The order of the low levels of BeH₃⁵⁺ (line, R = 0.8 bohr)

Two electrons move in the continuum around fixed nuclei: Be, H(1), H(2) and H(3) lie on a line in that order, with spacing R, where R = 0.8. In atomic units Ĥ = h₁ + h₂ + 1/r₁₂, with h = −∇²/2 − 4/r_Be − 1/r_H(1) − 1/r_H(2) − 1/r_H(3). Energies omit the nuclear repulsion, 2·1/0.8 + 4/0.8 + 1/1.6 + 4/1.6 + 4/2.4 ≈ 12.292. The point group is C∞v, of whose rotations about the z axis only multiples of 45° are used to sort the states. Levels are numbered 1¹Σ⁺, 2¹Σ⁺, … in each sector. How much of their order can be proved?

Bounds are rounded outwards (lower ones down, upper ones up). Gaps come from the printed numbers.

The states of h below −1.27 are counted by the eigenvalues above 1 of its Birman–Schwinger kernel. Expanding that in 2024 Sturmians, with a bound on the rest, shows that eigenvalue number 28 is at most 0.976, so there are only 27: 9×σ + 5×π + 3×δ + φ. Gaussian orbitals |i⟩ approximate those, and 2×π + 4×σ more allow for correlation. Bounds on their residuals prove h ≥ Σ eᵢ|i⟩⟨i| − 1.27(1 − P), where P projects on all 35. These are the main ones used below, with their radius about the centre of charge, their mean inverse distance from each kind of centre (which shows where they sit) and their e:

orbital | √⟨r²⟩ | ⟨1/r_Be⟩ | ⟨1/r_H(1)⟩ | ⟨1/r_H(2)⟩ | ⟨1/r_H(3)⟩ | e
1σ | 0.779 | 3.97 | 1.32 | 0.64 | 0.42 | −10.332
2σ | 0.931 | 1.09 | 1.74 | 1.42 | 0.77 | −5.322
1π | 1.24 | 1.10 | 0.97 | 0.66 | 0.45 | −3.893
3σ | 1.54 | 0.83 | 1.02 | 1.12 | 1.14 | −3.633
4σ | 1.7 | 1.06 | 0.68 | 0.58 | 0.51 | −3.371
2π | 1.8 | 0.65 | 0.69 | 0.73 | 0.61 | −2.576
5σ | 2.1 | 0.61 | 0.71 | 0.71 | 0.51 | −2.448
1δ | 2.0 | 0.58 | 0.59 | 0.51 | 0.40 | −2.189

Without repulsion a configuration has its bare energy, the sum of its e. A state with an electron outside P is only known to lie above −10.332 − 1.27 = −11.602, a ceiling on every bound from these orbitals. Bazley's projection restores part of the repulsion: by Cauchy–Schwarz, 1/r₁₂ is at least the operator that is (Q r₁₂ Q)⁻¹ on a set Q of configurations and 0 elsewhere, so that replacement lowers every level. Here Q holds all 1225 products, and the true Ĥ in the same space gives upper bounds (40 s). Each gap is relative to the level's distance below the one-electron ion at −10.329.

level | leading configuration (uncertified) | its bare energy | lower | upper | gap
1¹Σ⁺ | (1σ)² 98% | −10.332 − 10.332 = −20.664 | −18.541 | −18.319 | 2.8%
1³Σ⁺ | 1σ 2σ 97% | −10.332 − 5.322 = −15.654 | −14.811 | −14.796 | 0.34%
2¹Σ⁺ | 1σ 2σ 93% | −10.332 − 5.322 = −15.654 | −14.694 | −14.646 | 1.1%
1³Π | 1σ 1π 96% | −10.332 − 3.893 = −14.225 | −13.320 | −13.294 | 0.88%
2³Σ⁺ | 1σ 3σ 89% | −10.332 − 3.633 = −13.965 | −13.275 | −13.251 | 0.82%
1¹Π | 1σ 1π 93% | −10.332 − 3.893 = −14.225 | −13.245 | −13.192 | 1.9%
3¹Σ⁺ | 1σ 3σ 86% | −10.332 − 3.633 = −13.965 | −13.190 | −13.130 | 2.1%
3³Σ⁺ | 1σ 4σ 91% | −10.332 − 3.371 = −13.703 | −12.930 | −12.908 | 0.85%
4¹Σ⁺ | 1σ 4σ 88% | −10.332 − 3.371 = −13.703 | −12.838 | −12.774 | 2.6%
2³Π | 1σ 2π 94% | −10.332 − 2.576 = −12.908 | −12.323 | −12.302 | 1.1%
2¹Π | 1σ 2π 90% | −10.332 − 2.576 = −12.908 | −12.300 | −12.266 | 1.8%
4³Σ⁺ | 1σ 5σ 93% | −10.332 − 2.448 = −12.780 | −12.238 | −12.220 | 0.95%
5¹Σ⁺ | 1σ 5σ 91% | −10.332 − 2.448 = −12.780 | −12.227 | −12.202 | 1.3%
1³Δ | 1σ 1δ 95% | −10.332 − 2.189 = −12.521 | −12.000 | −11.967 | 2.0%
1¹Δ | 1σ 1δ 95% | −10.332 − 2.189 = −12.521 | −11.999 | −11.964 | 2.1%

The same calculation puts every other level at −11.853 or above, so exactly 5·1 + 3·2 + 4·3 + 3·6 = 41 states lie lower, counting each level's spin and spatial degeneracy. The proved order is 1¹Σ⁺ < 1³Σ⁺ < 2¹Σ⁺ < 1³Π < 2³Σ⁺ < 1¹Π < 3¹Σ⁺ < 3³Σ⁺ < 4¹Σ⁺ < 2³Π < 2¹Π < {4³Σ⁺, 5¹Σ⁺} < {1³Δ, 1¹Δ}, with overlapping enclosures in braces. Repulsion puts 2³Σ⁺ below 1¹Π, although 1σ 3σ starts 0.260 above 1σ 1π.

Separate Temple–Lehmann bounds with correlated Gaussians narrow 1¹Σ⁺ to [−18.33259419, −18.33258636], 1³Σ⁺ to [−14.797366, −14.797168] and 1³Π to [−13.299075, −13.298378].

Where one configuration makes up at least half of both a triplet and a singlet of the same symmetry, the best of these enclosures test Hund's rule. The means are those of the pure configuration in each spin:

configuration | levels | ⟨r₁₂⟩ | ⟨1/r₁₂⟩ | singlet − triplet | lower level
1σ 2σ | 1³Σ⁺, 2¹Σ⁺ | 1.31, 1.24 | 0.900, 1.11 | [0.103168, 0.151366] | triplet
1σ 1π | 1³Π, 1¹Π | 1.22, 1.14 | 0.984, 1.15 | [0.053378, 0.107075] | triplet
1σ 3σ | 2³Σ⁺, 3¹Σ⁺ | 1.78, 1.73 | 0.744, 0.870 | [0.061, 0.145] | triplet
1σ 4σ | 3³Σ⁺, 4¹Σ⁺ | 1.49, 1.46 | 0.803, 0.982 | [0.070, 0.156] | triplet
1σ 2π | 2³Π, 2¹Π | 1.95, 1.93 | 0.625, 0.664 | [0.002, 0.057] | triplet
1σ 5σ | 4³Σ⁺, 5¹Σ⁺ | 2.09, 2.08 | 0.587, 0.607 | [−0.007, 0.036] | undecided
1σ 1δ | 1³Δ, 1¹Δ | 1.99, 1.99 | 0.583, 0.589 | [−0.032, 0.036] | undecided